Two unequal rooms joined by two doors

The hard box 0 < x < 7, 0 < y < 5 has a thin hard wall at x = 6, open for 1 < y < 2 and 3 < y < 4. Bound the lowest levels of the continuum −∇².

Bounds, including those on the lowest level's shift, are rounded outwards (lower ones down, upper ones up). Gaps, percentages and the shift come from the printed numbers.

Without the wall, the first levels are 74π²/1225 = 0.5962 and 149π²/1225 = 1.200. With the doors shut, the first is 61π²/900 = 0.6689399. At energy E, the mode sin qy with q = mπ/5 has κ = √(q² − E), and with unit value at the wall and zero at both ends, its slope drops there by D = κ(coth 6κ + coth κ).

Weinstein's method lowers the levels by relaxing ψ = 0 on the wall to the single condition ∫gψ dy = 0. Take g = 2 on (0, 0.75), 9 on (0.75, 1), 12 on (2, 2.25), 7 on (2.25, 2.75), 12 on (2.75, 3), 9 on (4, 4.25) and 2 on (4.25, 5), so that G = ∫g sin qy dy = [2 + 7 cos(3q/4) − 9 cos(q) + 12 cos(2q) − 5 cos(9q/4) + 5 cos(11q/4) − 12 cos(3q) + 9 cos(4q) − 7 cos(17q/4) − 2 cos(5q)]/q. At E = 0.658:

m | κ | D | G | G²/D ≤
1 | 0.513046i | −7.181 | 12.357 | −21.26
3 | 1.7015 | 3.520 | −1.657 | 0.79
5 | 3.035 | 6.084 | 9.240 | 14.04
7 | 4.3228 | 8.647 | −3.359 | 1.31
9 | 5.596 | 11.19 | −3.427 | 1.05
11 | 6.864 | 13.73 | 1.893 | 0.27
13 | 8.128 | 16.26 | −0.604 | 0.03
15 | 9.390 | 18.78 | 6.681 | 2.38
17 | 10.65 | 21.30 | −1.553 | 0.12
19 | 11.91 | 23.82 | −1.177 | 0.06

The modes that the table skips have G = 0. The later terms add at most 0.88, for a total of at most −0.33. A negative total means that the constraint removes the one level below E, so λ₁ ≥ 0.658. From above, let ψ solve −∇²ψ = Eψ in each room. Across the doors it is piecewise linear, with 0 at the ends and 1 at 1.5 and 1 at 3.5. Its transform is F = [−2 sin(q) + 4 sin(3q/2) − 2 sin(2q) − 2 sin(3q) + 4 sin(7q/2) − 2 sin(4q)]/q². At E = 0.663:

m | κ | D | F | F²D ≤
1 | 0.517896i | −14.22 | 0.8024 | −9.155
3 | 1.700 | 3.517 | 0.287 | 0.290
5 | 3.03424 | 6.083 | −0.8106 | 3.997
7 | 4.322 | 8.646 | 0.2029 | 0.356
9 | 5.596 | 11.19 | 0.395 | 1.746
11 | 6.863 | 13.73 | −0.2643 | 0.960
13 | 8.127 | 16.25 | −0.059 | 0.057
15 | 9.390 | 18.78 | 0.090 | 0.153
17 | 10.65 | 21.30 | −0.009 | 0.002
19 | 11.91 | 23.82 | −0.002 | 0.001

The modes that the table skips have F = 0. The later terms add at most 0.210, for a total of at most −1.383. This has the sign of ∫|∇ψ|² − Eψ², so λ₁ ≤ 0.663. With several functions of each kind the sums become matrices, whose negative eigenvalues count the levels. The first row below starts afresh, with a constant g on each piece of wall and a single hat function in each door, and later rows subdivide these, most finely near the wall's tips.

functions g, ψ | λ₁ | λ₂ | λ₃ | λ₄ | λ₁'s gap/shift | time
3, 2 | 0.6558 to 0.6621 | 1.434 to 1.463 | 1.823 to 1.844 | 2.544 to 2.633 | 66% | 0.1 s
10, 6 | 0.6582 to 0.6606 | 1.445 to 1.456 | 1.837 to 1.841 | 2.606 to 2.623 | 25% | 0.2 s
20, 14 | 0.65902 to 0.65961 | 1.449 to 1.452 | 1.838 to 1.840 | 2.612 to 2.617 | 6.1% | 0.3 s
44, 34 | 0.659287 to 0.659332 | 1.450 to 1.451 | 1.838 to 1.839 | 2.614 to 2.615 | 0.47% | 0.5 s

The shift of λ₁ from the shut room is 0.009607 to 0.009653, and the table divides by the first. That is 13% of what removing the wall would give, with 40% of it open.